The one-dimensional soft-Coulomb model of Li–H

Four electrons on a continuous line repel by w(r) = 1/√(r² + 1), in atomic units. Fixed nuclei of charges 3 and 1 at x = −1 and 1 attract each with v(x) = −3/√((x + 1)² + 1) − 1/√((x − 1)² + 1). E is the lowest singlet. Nuclear repulsion is not included.

Bounds, including those on v, orbital energies and Onsager's cost, are rounded outwards (lower ones down, upper ones up). Gaps and the percentage recovered come from the printed numbers.

Cutting the line at ±14 with Neumann conditions can only lower E, and v ≥ −0.297 outside. With one, two, three or four electrons out there, their repulsion dropped and the rest bounded as below, the energy is at least −5.836 − 0.297 = −6.133, −4.910 − 2 × 0.297 = −5.504, −2.835 − 3 × 0.297 = −3.726 or −4 × 0.297 = −1.188. So a lower bound for |x| < 14 holds on the whole line, up to −6.133.

At the nuclei, v(−1) = −3 − 1/√5 = −3.447 and v(1) = −3/√5 − 1 = −2.342. Inside the cuts, orbitals 1 to 4 have energies of at least −2.835, −1.970, −1.388, −0.973. Dropping w gives E ≥ −2 × 2.835 − 2 × 1.970 = −9.610.

Onsager: w is positive definite, so the four electrons with countercharges 2 and 1 at −1 and 1 have energy ≥ 0, self-terms included. In place of their repulsion, v becomes −1/√((x + 1)² + 1), at a cost of ½(4 + 2² + 1²)w(0) + 2w(2) ≤ 5.395. The new levels inside the cuts give E ≥ −2 × 0.670 − 2 × 0.275 − 5.395 = −7.285, recovering 69% of w's effect (about 3.39).

A preliminary trial state gives E ≤ −6.21. Bazley's inequality w ≥ P[P(w + c)⁻¹P]⁻¹P − c holds for any projection P and shift c > 0. If P keeps the orbital products with energy under the cutoff −6.21 + 6c, all others stay at or above −6.21, and a finite matrix gives the bound. Projected singly, the pairs in the orbitals (1,1,2,2), even or odd under exchange, would trade means for harmonic means:
pair | number | ⟨w⟩ | 1/⟨1/(w + 0.1)⟩ − 0.1
(1,1) even | 1 | 0.781 | 0.732
(1,2) odd | 3 | 0.611 − 0.096 ≈ 0.515 | 0.474
(1,2) even | 1 | 0.611 + 0.096 ≈ 0.707 | 0.638
(2,2) even | 1 | 0.606 | 0.504
First order is about −9.610 + 0.781 + 3 × 0.515 + 0.707 + 0.606 ≈ −5.971. The cutoff −5.61 keeps 222 singlets and gives −6.238. The best trial state's main configurations in the first eight orbitals have these uncertified weights.
orbitals | energy | in that matrix's lowest state | in the best trial state
(1,1,2,2) | −2 × 2.835 − 2 × 1.970 = −9.610 | 0.7036 | 0.6986
(1,1,2,4) | −2 × 2.835 − 1.970 − 0.973 = −8.613 | 0.2120 | 0.2143
(1,2,2,3) | −2.835 − 2 × 1.970 − 1.388 = −8.163 | 0.0328 | 0.0341
(1,1,3,3) | −2 × 2.835 − 2 × 1.388 = −8.446 | 0.0224 | 0.0225
(1,1,2,3) | −2 × 2.835 − 1.970 − 1.388 = −9.028 | 0.0144 | 0.0145
(1,1,4,4) | −2 × 2.835 − 2 × 0.973 = −7.616 | 0.0050 | 0.0052
(1,2,3,4) | −2.835 − 1.970 − 1.388 − 0.973 = −7.166 | 0.0017 | 0.0019
all others | – | 0.0081 | 0.0089

Rayleigh–Ritz with walls at ±14 gives upper bounds, and gaps are relative to w's effect, 3.39.
c | cutoff | Neumann states | lower | upper | gap | time
0.1 | −5.61 | 222 | −6.238 | −6.223 | 0.44% | 0.15 s
0.3 | −4.41 | 690 | −6.2296 | −6.2246 | 0.15% | 0.48 s
At the fixed cutoff −5.61, c = 0.005 gives −6.241, c = 0.05 gives −6.239, c = 0.1 gives −6.238 and c = 0.11 gives only the omitted states' −5.61 − 6 × 0.11 = −6.27. Altogether −6.2296 ≤ E ≤ −6.2246.

Moving the two nuclei gives:
distance | nuclear repulsion | that plus E
1 | 3w(1) = 2.1213 | [−4.4790, −4.4731]
1.5 | 3w(1.5) = 1.6641 | [−4.7549, −4.7494]
2 | 3w(2) = 1.34164 | [−4.8880, −4.8829]
2.5 | 3w(2.5) = 1.1142 | [−4.9414, −4.9339]
3.5 | 3w(3.5) = 0.8242 | [−4.9458, −4.9386]